Hydrogen in a spherical cavity with a metal wall: local-energy bounds

In atomic units, H = −½∇² − 1/r + 2 − 0.25/(0.25 − r²) acts in the 3D continuum region r < 0.5, with ψ = 0 at r = 0.5. The last two terms are the potentials of the charge that the nucleus and the electron induce on the grounded wall. Bound E, the lowest level with ℓ = 0, from both sides. Levels are counted within that sector.

Bounds are rounded outwards (lower ones down, upper ones up). Gaps come from the printed numbers.

Put r = ½x and write the radial function as f(x). On 0 < x < 1,
  Hf = [−(2x − 2x³)f″ − (4 − 4x²)f′ − (2 − x − 2x² + 2x³)f]/(x − x³).
The boundary condition is f(1) = 0. If f > 0 inside, E lies between the extremes of the local energy e = Hf/f (Barta). For e to stay finite, f needs f′(0) = −½f(0) (the cusp) and f″(1) = −(7/4)f′(1).

For f = a₀ + a₁x + a₂x² + a₃x³ that means a₀ + 2a₁ = 0, a₀ + a₁ + a₂ + a₃ = 0 and 7a₁ + 22a₂ + 45a₃ = 0, so f = 46 − 23x − 52x² + 29x³ = (1 − x)(46 + 23x − 29x²). Then e = (716 + 817x + 46x² − 58x³)/(46 + 69x − 6x² − 29x³), which is least near x = 0.32 and greatest at x = 1, so 14.73 ≤ E ≤ 19.0125.

Degree 5 allows:
  f = (1 − x)(38 + 19x − 23x² − 7x³ + 5x⁴) = 38 − 19x − 42x² + 16x³ + 12x⁴ − 5x⁵,
  f′ = −19 − 84x + 48x² + 48x³ − 25x⁴,
  f″ = −84 + 96x + 144x² − 100x³,
  (x − x³)·Hf = 580x − 319x² − 1172x³ + 630x⁴ + 618x⁵ − 313x⁶ − 34x⁷ + 10x⁸,
  e = (580 + 841x − 70x² − 351x³ − 14x⁴ + 10x⁵)/(38 + 57x − 4x² − 30x³ − 2x⁴ + 5x⁵).
Expand both polynomials in x^j(1 − x)^(5 − j):
j | numerator | denominator | ratio
0 | 580 | 38 | 15.263
1 | 3741 | 247 | 15.146
2 | 9094 | 604 | 15.056
3 | 10285 | 680 | 15.125
4 | 5338 | 344 | 15.517
5 | 996 | 64 | 15.563
The denominators are positive, so f has no other zero and e is a weighted mean of the ratios. Rows 2 and 5 prove 15.056 ≤ E ≤ 15.563.

Degree 8 does better:
  f = (1 − x)(1500 + 750x − 903x² − 320x³ + 195x⁴ + 71x⁵ − 41x⁶ + 4x⁷) = 1500 − 750x − 1653x² + 583x³ + 515x⁴ − 124x⁵ − 112x⁶ + 45x⁷ − 4x⁸,
  f′ = −750 − 3306x + 1749x² + 2060x³ − 620x⁴ − 672x⁵ + 315x⁶ − 32x⁷,
  f″ = −3306 + 3498x + 6180x² − 2480x³ − 3360x⁴ + 1890x⁵ − 224x⁶,
  (x − x³)·Hf = 22836x − 11436x² − 47755x³ + 19179x⁴ + 35243x⁵ − 12516x⁶ − 10312x⁷ + 5117x⁸ − 266x⁹ − 98x¹⁰ + 8x¹¹,
  e = (22836 + 34236x − 2119x² − 19295x³ − 1228x⁴ + 4323x⁵ − 438x⁶ − 82x⁷ + 8x⁸)/(1500 + 2250x − 153x² − 1223x³ − 125x⁴ + 266x⁵ + 30x⁶ − 37x⁷ + 4x⁸).
Expand both polynomials in x^j(1 − x)^(8 − j):
j | numerator | denominator | ratio
0 | 22836 | 1500 | 15.22400
1 | 216924 | 14250 | 15.22274
2 | 876941 | 57597 | 15.22546
3 | 1965763 | 129109 | 15.22561
4 | 2667292 | 175215 | 15.22297
5 | 2241157 | 147226 | 15.22256
6 | 1138792 | 74803 | 15.22388
7 | 320250 | 21038 | 15.22245
8 | 38241 | 2512 | 15.22333
Rows 7 and 3 prove 15.22245 ≤ E ≤ 15.22561. Subdivision sharpens that to 15.22304 ≤ E ≤ 15.22441, with e least near x = 0.89.

The next level in the sector is Δ ≈ 57.5 higher. Polynomials fitted to flatten e about a numerical solution's energy, checked exactly, give:
degree | lower | upper | gap/Δ | seconds
5 | 15.16 | 15.29 | 0.0023 | 0.007
7 | 15.2230 | 15.2245 | 2.6e-5 | 0.01
9 | 15.2237670 | 15.2237746 | 1.3e-7 | 0.02

At E ≈ 15.224 the eigenfunction's series begins 1 − 0.5x − 1.10x² + 0.388x³ + 0.347x⁴ − 0.0953x⁵, and f/1500 begins 1 − 0.5x − 1.10x² + 0.389x³ + 0.343x⁴ − 0.0827x⁵. The printed f of degree 8 has ⟨r⟩ ≈ 0.2442, against 0.2442 for the eigenfunction (both uncertified). Its bounds are 2.4e-5 Δ apart, while its mean energy agrees with E to 1e-8 Δ.

The sector's lowest level of H + gr² is concave in g, with slope ⟨r²⟩. Local-energy bounds put it above 15.9001 at g = 10, above 14.5402 at g = −10 and below 15.2238 at g = 0. The two chords give 0.06763 ≤ ⟨r²⟩ ≤ 0.06836.